Ground-space overlaps and the gap of a 5-state chain with a matrix-product ground state

On an infinite chain with the states |0⟩, |1⟩, |2⟩, |3⟩, |4⟩, Ω has amplitudes ⋯A(s₁)A(s₂)⋯, where
A(0) = [[1,0,0], [0,−2,0], [0,0,−2]]
A(1) = [[0,1,0], [0,0,1], [−1,0,0]]
A(2) = [[0,0,1], [−1,0,0], [0,−1,0]]
A(3) = [[0,1,0], [0,0,1], [1,0,0]]
A(4) = [[0,0,2], [−1,0,0], [0,1,0]]
In H = Σhᵢ, each h projects 2 adjacent sites on the kernel of their density matrix in Ω. Bound the bulk gap Δ.

All bounds are rounded outwards (lower ones down, upper ones up). Percentages come from the printed bounds.

The entries of A(s₁)A(s₂) give the 2-site states that occur in Ω:
(1,1): |00⟩ − |12⟩ − |14⟩ − |21⟩ + |23⟩ − |32⟩ − |34⟩ − 2|41⟩ + 2|43⟩
(1,2): |01⟩ + |03⟩ − 2|10⟩ − |22⟩ + |24⟩ − 2|30⟩ − 2|42⟩ + 2|44⟩
(1,3): |02⟩ + 2|04⟩ + |11⟩ + |13⟩ − 2|20⟩ + |31⟩ + |33⟩ − 4|40⟩
(2,1): 2|02⟩ + 2|04⟩ − |11⟩ + |13⟩ − |20⟩ − |31⟩ + |33⟩ − |40⟩
(2,2): 4|00⟩ − |12⟩ + |14⟩ − |21⟩ − |23⟩ − |32⟩ + |34⟩ − |41⟩ − |43⟩
(2,3): −2|01⟩ − 2|03⟩ − 2|10⟩ − |22⟩ − 2|24⟩ − 2|30⟩ − |42⟩ − 2|44⟩
(3,1): 2|01⟩ − 2|03⟩ − |10⟩ + |22⟩ + |24⟩ + |30⟩ − |42⟩ − |44⟩
(3,2): 2|02⟩ − 2|04⟩ − |11⟩ − |13⟩ + 2|20⟩ + |31⟩ + |33⟩ − 2|40⟩
(3,3): 4|00⟩ − |12⟩ − 2|14⟩ − |21⟩ − |23⟩ + |32⟩ + 2|34⟩ + |41⟩ + |43⟩
They span 9 of 25 dimensions. Products of length 2 span all 3×3 matrices and 3 sites have exactly 9 zero-energy states. So on any longer stretch those differ only by their end indices, and Ω is the infinite chain's only one.

Lower bounds. Let εₘ be the least nonzero level of m consecutive terms with open ends. Terms more than 1 apart commute, so their products are ≥ 0, and ‖h‖ ≤ 1. Squaring the block and adding its translates, as Knabe did, then gives Δ ≥ (mεₘ − 1)/(m − 1), which no length below makes positive. A semidefinite program also finds a γ for which H² − γH splits into positive m-term pieces and positive distant products, so Δ ≥ γ.
m | largest matrix | εₘ ≥ | unknowns in the program | γ | seconds
2 | 42 | 0.1298 | 51 | fails (≈ −0.35) | 0.05
3 | 209 | 0.1357 | 2301 | 0.0715 | 6

The transfer map E(X) = ΣA(s)XA(s)ᵀ is [[1,2,5], [2,4,2], [2,2,4]] on X₁₁,X₂₂,X₃₃ and [[−2,2,−3], [0,4,0], [0,1,−2]] on X₁₂,X₂₃,X₃₁ (likewise transposed). From (x + 2)⁴(x + 1)(x − 2)(x − 4)²(x − 8) = 0 its top eigenvalue is λ = 8, with left eigenvector L = diag(2, 3, 4) and right R = diag(1, 1, 1). The next in modulus is 4, so the correlation length is 1.44.

Inner products of n-site ground states are entries of Eⁿ, here block by block:
E²: [[15,20,29], [14,24,26], [14,20,30]]; [[4,1,12], [0,16,0], [0,2,4]]
E³: [[113,168,231], [114,176,222], [114,168,230]]; [[−8,24,−36], [0,64,0], [0,12,−8]]
They fix δ = ‖G_XY G_YZ − G_XYZ‖, where G projects on the zero-energy states of adjacent stretches X, Y, Z. Following Fannes, Nachtergaele and Werner, cover the chain by blocks XY of m terms, s = |X| = |Z| sites apart. Each is at least εₘ(1 − G), and those projectors add up to an operator with gap at least 1 − 2δ. Averaging over the s placements gives Δ ≥ (s/m)εₘ(1 − 2δ):
2+1+2 sites: δ ≤ 0.732, no bound
2+2+2 sites: δ ≤ 0.285, Δ ≥ (2/3)·0.1357·0.43 ≥ 0.0389
Nachtergaele's martingale method instead sorts an excitation by the leftmost site Z at which it leaves the ground space. If YZ has n sites and m terms, X is infinite and δ√n < 1, then Δ ≥ εₘ(1 − δ√n)²/m:
∞+2+1 sites: δ ≤ 0.309, δ√3 ≤ 0.536, Δ ≥ 0.1298·0.464²/2 ≥ 0.0139
∞+3+1 sites: δ ≤ 0.158, δ√4 ≤ 0.316, Δ ≥ 0.1357·0.684²/3 ≥ 0.0211

One site has density matrix [[30,0,0,0,0], [0,9,0,1,0], [0,0,9,0,3], [0,1,0,9,0], [0,0,3,0,15]]/72. A single mode Σₓe^(ikx)(Oₓ − ⟨O⟩)Ω is orthogonal to Ω, so Δ is at most its energy f/S, where f and S are the Fourier sums over all x of ⟨O₀†HOₓ⟩ and of the connected Cₓ = ⟨O₀†Oₓ⟩. The 9 best distinct bounds from the |s⟩⟨t|, with k the best multiple of π/2 or π/3 for each O:
O | ⟨O⟩ | C₀, C₁, C₂ | f | k | S | Δ ≤
|0⟩⟨1| | 0 | 1/8, 0, 3/256 | 0.0961 + 0.00551 cos k | π | 191/1296 | 0.615
|0⟩⟨2| | 0 | 1/8, 1/96, 37/1152 | 0.0950 + 0.0114 cos k | 0 | 847/3600 | 0.453
|0⟩⟨3| | 0 | 1/8, 0, 37/2304 | 0.09609 − 0.01504 cos k | 0 | 647/3600 | 0.451
|0⟩⟨4| | 0 | 5/24, −1/96, 37/1152 | 0.1747 + 0.01680 cos k | π | 407/1296 | 0.503
|1⟩⟨2| | 0 | 1/8, 1/64, 11/4608 | 0.1548 + 0.01427 cos k | 0 | 0.1643 | 1.03
|4⟩⟨0| | 0 | 5/12, −1/96, 37/1152 | 0.414 + 0.0222 cos k | π | 677/1296 | 0.751
|4⟩⟨1| | 0 | 1/8, −7/576, 13/1536 | 0.1312 − 0.008729 cos k | π | 443/2592 | 0.819
|4⟩⟨2| | 1/24 | 71/576, −1/192, −3/512 | 0.1305 + 0.004332 cos k | 2π/3 | 0.1329 | 0.966
|4⟩⟨3| | 0 | 1/8, 1/576, −43/4608 | 0.1312 + 0.01013 cos k | π/2 | 0.1408 | 0.932
Optimizing a plane wave of one tensor that replaces the A's on 1, 2, 3 sites (36, 180, 900 parameters, 5 s) gives Δ ≤ 0.134, 0.118, 0.116 at k = 0.

So 0.0715 ≤ Δ ≤ 0.116, a width of 38% of the upper bound. Overlapping blocks reach 34% of the upper bound, and the martingale method 18%.